Building a superpotential for a power-law potential, one function at a time

In the continuum in three dimensions, H = −∇² + V(r) (ħ = 1, mass ½), with V(r) = r^(5/4). Bound the lowest level E with ℓ = 0 and with ℓ = 1 by factorizing H. Errors are relative to the kinetic energy.

Bounds are rounded outwards (lower ones down, upper ones up). Errors come from the printed numbers, unless stated otherwise.

For ℓ = 0 and any φ(r), let A = d/dr − 1/r + φ. On reduced radial functions H = A†A + L, where L = V + φ′ + 2φ/r − φ², so E ≥ inf L (Barta), as A†A ≥ 0. If the solution of Au = 0 has a finite norm and energy, it gives the upper bound ⟨L⟩. Maximizing inf L is a convex problem. Of 33 candidate terms, each step adds the one that does best and can be rounded and proved in interval arithmetic, with near ties going to the shorter formula. A few of the others, picked by rank, are compared with it, using unrounded and uncertified optima. The tables give each step's bounds, L at a few radii, and the time to round and prove the lower bound. Errors are measured from the middle of the node count's interval.

1. Alone, r e^(−0.2r) leaves an error of 7.4%. Using r/√(4 + r²) instead would make it 1.5 times as large, and using r^(5/8) instead would make it 1.9 times as large. With φ = 0.87r e^(−0.2r), L = r^(5/4) + 2.61e^(−0.2r) − 0.174r e^(−0.2r) − 0.7569r²e^(−0.4r) ≥ 2.463, tightest at r ≈ 1.4.
2. Adding r e^(−0.25r²) removes 86% of the error. That gain would be 91% as large with r/(4 + r²), under 1% with √(5 + r) and under 1% with a constant. With φ = 1.02r e^(−0.2r) − 0.1535r e^(−0.25r²), L = r^(5/4) + 3.06e^(−0.2r) − 0.204r e^(−0.2r) − 1.0404r²e^(−0.4r) − 0.4605e^(−0.25r²) + 0.07675r²e^(−0.25r²) + 0.31314r²e^(−0.05r(4 + 5r)) − 0.02356225r²e^(−0.5r²) ≥ 2.5255, tightest at r ≈ 0.78 and 2.1.
3. Adding r e^(−4r²) removes 10% of the error. That gain would be 47% as large with r/(4 + r²), under 1% with √(5 + r) and under 1% with a constant. With φ = 1.016r e^(−0.2r) − 0.15r e^(−0.25r²) − 0.01r e^(−4r²), φ′ = 0.2032(5 − r)e^(−0.2r) + 0.075(r² − 2)e^(−0.25r²) + 0.01(8r² − 1)e^(−4r²) and L ≥ 2.5265, tightest at r ≈ 0.37, 0.87 and 2.0.

A validated node count gives 2.53543 < E < 2.53544, with a kinetic energy near 0.975.
step | lower | error | upper | error | L(0.2) | L(0.76) | L(1.3) | L(2) | L(3) | time
1 | 2.463 | 7.4% | u ∉ L² | – | 2.580 | 2.515 | 2.466 | 2.534 | 3.042 | 10 ms
2 | 2.5255 | 1.0% | u ∉ L² | – | 2.5543 | 2.5256 | 2.5313 | 2.5258 | 2.6564 | 30 ms
3 | 2.5265 | 0.92% | u ∉ L² | – | 2.5310 | 2.5268 | 2.5297 | 2.5271 | 2.6684 | 50 ms

Refitting without one term multiplies the final unrounded error by 58 (r e^(−0.2r)), 8.3 (r e^(−0.25r²)) and 1.1 (r e^(−4r²)). At step 2 the dual optimum (uncertified), the lowest-energy distribution that these terms can't rule out, puts probabilities 0.51 and 0.49 at r ≈ 0.819 and 2.01. Its ⟨r⟩ ≈ 1.40 and ⟨V⟩ ≈ 1.57 compare with the true 1.39 and 1.56.

For ℓ = 1, L = V + φ′ + 4φ/r − φ².

1. Alone, r^(5/8) leaves an error of 8.5%. Using r e^(−0.2r) instead would make it 1.1 times as large, and using r/(25 + r²) instead would make it 1.2 times as large. With φ = 0.8r^(5/8), L = 3.7/r^(3/8) + 0.36r^(5/4) ≥ 3.7, tightest at r ≈ 2.0. Here u = r² exp(−32r^(13/8)/65).
2. Adding r/√(25 + r²) removes 93% of the error. That gain would be 99.8% as large with r e^(−r). With φ = 0.2r^(5/8) + 2.41r/√(25 + r²), L = 0.925/r^(3/8) + 0.96r^(5/4) + 12.05/√(25 + r²) − 0.964r^(13/8)/√(25 + r²) − 5.8081r²/(25 + r²) − 2.41r²/(25 + r²)^(3/2) ≥ 3.8165, tightest at r ≈ 2.4. Here u = r² exp(−8r^(13/8)/65 − 2.41√(25 + r²)).
3. Adding r/√(0.25 + r²) removes 70% of the error. That gain would be 72% as large with r e^(−0.04r²). With φ = r^(5/8) + 0.11r/√(25 + r²) − 0.3866r/√(0.25 + r²), φ′ = 0.625/r^(3/8) + 2.75/(25 + r²)^(3/2) − 0.7732/(1 + 4r²)^(3/2) and L ≥ 3.8229, tightest at r ≈ 0.97 and 2.4.

A validated node count gives 3.8256272 < E < 3.8256273, with a kinetic energy near 1.47.
step | lower | error | upper | error | L(0.6) | L(1.3) | L(1.9) | L(2.6) | L(4) | time
1 | 3.7 | 8.5% | 3.8315 | 0.40% | 4.67 | 3.85 | 3.71 | 3.77 | 4.24 | 7 ms
2 | 3.8165 | 0.62% | 3.82590 | 0.019% | 3.8474 | 3.8203 | 3.8203 | 3.8187 | 4.017 | 30 ms
3 | 3.8229 | 0.19% | 3.825641 | 0.00094% | 3.8596 | 3.8248 | 3.8240 | 3.8234 | 3.8429 | 60 ms

At step 3 the dual optimum (uncertified), the lowest-energy distribution that these terms can't rule out, puts probabilities 0.26 and 0.74 at r ≈ 0.99 and 2.3. Its ⟨r⟩ ≈ 1.96 and ⟨V⟩ ≈ 2.35 compare with the true 1.96 and 2.35.